Weighted cluster bounds for the t–J model on the triangular necklace at n = 1/2

Spin-½ electrons move on an infinite one-dimensional lattice with sites A, B and C in each cell, and the operators c are projected so that no site is doubly occupied. Each cell's bonds, with the far end's cell offset in brackets, are of three types:
  α (in triangles): A–B, A–C, with t = 1, J = 0.4
  β (in triangles): B–C, with t = 1, J = 0.4
  γ (backbone): A–A(1), with t = 0.25, J = 0.03
Coordination numbers are 4 for A, and 2 for B and C.

  H = Σ_bonds [−t T_ij + J(S_i·S_j − (1/4) n_i n_j)],

with T_ij = Σ_σ (c†_iσ c_jσ + h.c.), n_i = n_i↑ + n_i↓ and S_i the spin at i. There are n = 1/2 electrons per site, or 3/2 per cell, and e is the ground-state energy per site. How well do clusters of 2 to 10 sites bound e from below?

Bounds are rounded outwards (lower ones down, upper ones up). Gaps come from the printed numbers.

Single bonds. First write H as a sum of two-site operators h.
  α, 2 per cell (1 = A, 2 = B): h = −T_12 + 0.4 S_1·S_2 − 0.1 n_1 n_2. With N = 0 to 2 electrons the lowest levels are 0, −1 and −0.4.
  β, 1 per cell (1 = B, 2 = C): the same h as α.
  γ, 1 per cell (1 = A, 2 = A): h = −0.25 T_12 + 0.03 S_1·S_2 − 0.0075 n_1 n_2. The levels are 0, −0.25 and −0.03.
The minima add, so e ≥ [2 × (−1) − 1 − 0.25]/3 ≥ −1.0834.

Upper bounds come from trial states. Uncorrelated sites, filled at random, have energy −41/1600. A Fermi sea with one fixed spin direction on each site in a quadrupled cell (a net spin of 0.15 per site, densities that differ by up to 0.60 on equivalent sites) gives e ≤ −0.54889. Matrix-product states of bond dimension 16, 40 and 100 give e ≤ −0.74969, −0.74990 and −0.74993. A gap is the distance from a lower bound to −0.74993, relative to the energy −41/1600 + 0.74993 ≈ 0.72431 gained over the uncorrelated sites.

Anderson's clusters. Averaging a ground state over the lattice's symmetries keeps its energy and gives equivalent terms equal means. The equivalent sites are B ~ C. So if a cluster operator h has the same total coefficient, for each type of term, as one cell of H − μ Σ n_i, then 3e − 1.5μ = ⟨h⟩, which is at least the lowest level λ of h over all sectors of particle number and Sᶻ. Each bound has its own best μ, and a cluster's means refer to a mixture of the lowest states of h with the right density. Several clusters (I, II, …) may share h, and then their λ add. In equal sharing, each of them counts once for every symmetric copy that it has per cell. The table gives the lower bound on e when each total is shared equally, and when the shares are optimized. Sites are named by position, so B1 is site B of cell 1.
row | sites | shape | bonds | largest sector | equal weights | optimized | gap | seconds
(a) | A0 B0 C0; A0 B0 A1 | triangle; path | 2α 1β; 1α 1γ | 6 | −0.90965 | −0.79191 | 5.8% | 0.1
(b) | A0 B0 C0 A1 | triangle, one dangling site | 2α 1β 1γ | 12 | −0.80281 | −0.79189 | 5.8% | <0.1
(c) | A0 B0 C0 A1 B1 | triangle, two dangling sites | 3α 1β 1γ | 30 | −0.80884 | −0.76826 | 2.5% | 0.1
(d) | A0 A1 B1 C1 A2 | triangle, two dangling sites | 2α 1β 2γ | 30 | −0.81093 | −0.77256 | 3.1% | <0.1
(e) | A0 B0 C0 A1 B1 C1 | two triangles | 4α 2β 1γ | 90 | −0.76116 | −0.76116 | 1.6% | <0.1
(f) | A0 B0 C0 A1 B1 C1 A2 | two triangles, one dangling site | 4α 2β 2γ | 210 | −0.77739 | −0.75712 | 0.99% | 0.4
(g) | A0 B0 C0 A1 B1 C1 A2 B2 | two triangles, two dangling sites | 5α 2β 2γ | 560 | −0.78816 | −0.75646 | 0.90% | 0.8
(h) | A0 A1 B1 C1 A2 B2 C2 A3 | two triangles, two dangling sites | 4α 2β 3γ | 560 | −0.79109 | −0.75667 | 0.93% | 0.6
(i) | A0 B0 C0 A1 B1 C1 A2 B2 C2 | three triangles | 6α 3β 2γ | 1680 | −0.75329 | −0.75302 | 0.43% | 1
(j) | A0 B0 C0 A1 B1 C1 A2 B2 C2 A3 | three triangles, one dangling site | 6α 3β 3γ | 4200 | −0.77077 | −0.75296 | 0.42% | 5
With equal weights (c), (d), (f), (g), (h) and (j) each lose to some smaller cluster. Optimized, (i) with 9 sites beats every equal-weight row.

Number the sites as listed, from 1. Row (a) has bonds α 12 13, β 23 in I and α 12, γ 13 in II. Its optimized weights, at μ = −0.41, round to
  h on I = −0.48(T_12 + T_13)/2 − T_23 − 0.43(S_1·S_2 + S_1·S_3)/2 + 0.4 S_2·S_3 + 1.69(n_1 n_2 + n_1 n_3)/2 − 0.1 n_2 n_3 − 1.01 n_1 − 0.6(n_2 + n_3)/2.
  h on II = −1.52 T_12 − 0.25 T_13 + 1.23 S_1·S_2 + 0.03 S_1·S_3 − 1.89 n_1 n_2 − 0.0075 n_1 n_3 + 1.41 n_1 + 0.01 n_3 + 1.42 n_2.
With 0, 1, 2, … electrons the lowest levels are about 0.00, −1.524, −1.524, −0.32 on I; 0.00, −0.237, −0.237, 0.02 on II. The proved minima give e ≥ [−1.52409 − 0.23713 − 0.41 × 1.5]/3 ≥ −0.79208. A separate certificate, not shown, has less rounded coefficients, and its own minima over all particle numbers give −0.79191.

Row (c) has bonds α 12 13 45, β 23, γ 14. Its optimized weights, at μ = −0.34, round to
  h = −1.41(T_12 + T_13)/2 − 0.59 T_45 − T_23 − 0.25 T_14 − 0.05(S_1·S_2 + S_1·S_3)/2 + 0.85 S_4·S_5 + 0.4 S_2·S_3 + 0.03 S_1·S_4 + 0.22(n_1 n_2 + n_1 n_3)/2 − 0.42 n_4 n_5 − 0.1 n_2 n_3 − 0.0075 n_1 n_4 − 0.16 n_1 + 0.5 n_4 + 0.21(n_2 + n_3)/2 + 0.47 n_5.
The levels are about 0.00, −1.60, −1.796, −1.794, −1.72, −0.23. The proved minimum gives e ≥ [−1.79593 − 0.34 × 1.5]/3 ≥ −0.76865. A separate certificate with less rounded coefficients gives −0.76826.

Row (i) has bonds α 12 13 45 46 78 79, β 23 56 89, γ 14 47. In its certificate, at μ = −0.398, h is the sum over rows of the coefficient times the average of the operators.
operators | equal share | mean at equal shares (uncertified) | optimized coefficient, rounded
T_ij on α bonds, total −2:
  T_12, T_13, T_78, T_79 | 2/3 | 0.65 | −1.088
  T_45, T_46 | 1/3 | 0.64 | −0.912
T_ij on β bonds, total −1:
  T_23, T_89 | 2/3 | 0.68 | −0.507
  T_56 | 1/3 | 0.70 | −0.493
S_i·S_j on α bonds, total 0.8:
  S_1·S_2, S_1·S_3, S_7·S_8, S_7·S_9 | 2/3 | −0.13 | 0.587
  S_4·S_5, S_4·S_6 | 1/3 | −0.13 | 0.213
n_i n_j on α bonds, total −0.2:
  n_1 n_2, n_1 n_3, n_7 n_8, n_7 n_9 | 2/3 | 0.17 | −0.273
  n_4 n_5, n_4 n_6 | 1/3 | 0.18 | 0.073
S_i·S_j on β bonds, total 0.4:
  S_2·S_3, S_8·S_9 | 2/3 | −0.12 | 0.264
  S_5·S_6 | 1/3 | −0.11 | 0.136
n_i n_j on β bonds, total −0.1:
  n_2 n_3, n_8 n_9 | 2/3 | 0.16 | −0.063
  n_5 n_6 | 1/3 | 0.15 | −0.037
n_i on A, total 0.398:
  n_1, n_7 | 2/3 | 0.50 | 0.353
  n_4 | 1/3 | 0.50 | 0.045
n_i on B and C, total 0.796:
  n_2, n_3, n_8, n_9 | 2/3 | 0.50 | 0.614
  n_5, n_6 | 1/3 | 0.50 | 0.182
The terms that leave no choice add −0.25(T_14 + T_47)/2 + 0.03(S_1·S_4 + S_4·S_7)/2 − 0.0075(n_1 n_4 + n_4 n_7)/2.
The levels are about 0.00, −0.87, −1.26, −1.623, −1.662, −1.662, −1.622, −1.05, −0.47, 0.55. The proved minimum gives e ≥ [−1.66214 − 0.398 × 1.5]/3 ≥ −0.75305. A separate certificate with less rounded coefficients gives −0.75302.

The gap 0.00309 of (i) splits among the terms of H by the difference of their uncertified means:
term | coefficient per site | mean in the bound | in the best trial state | part of the gap
T_ij on α bonds | −2/3 | 0.64915 | 0.65240 | −0.0022
T_ij on β bonds | −1/3 | 0.68775 | 0.68520 | 0.0009
T_ij on γ bonds | −1/12 | 0.29228 | 0.23826 | 0.0045
S_i·S_j on α bonds | 4/15 | −0.12633 | −0.12646 | −0.00003
n_i n_j on α bonds | −1/15 | 0.17369 | 0.17257 | 0.0001
S_i·S_j on β bonds | 2/15 | −0.11617 | −0.11730 | −0.0002
n_i n_j on β bonds | −1/30 | 0.15489 | 0.15640 | −0.0001
S_i·S_j on γ bonds | 0.01 | −0.01533 | −0.00769 | 0.0001
n_i n_j on γ bonds | −0.0025 | 0.22870 | 0.23496 | −0.00002

Result: −0.75296 ≤ e ≤ −0.74993, a gap of 0.42%. The lower bound comes from row (j), by a separate certificate that is not shown. The best mean-field energy found, −0.54889, is too high by 0.20104 to 0.20407.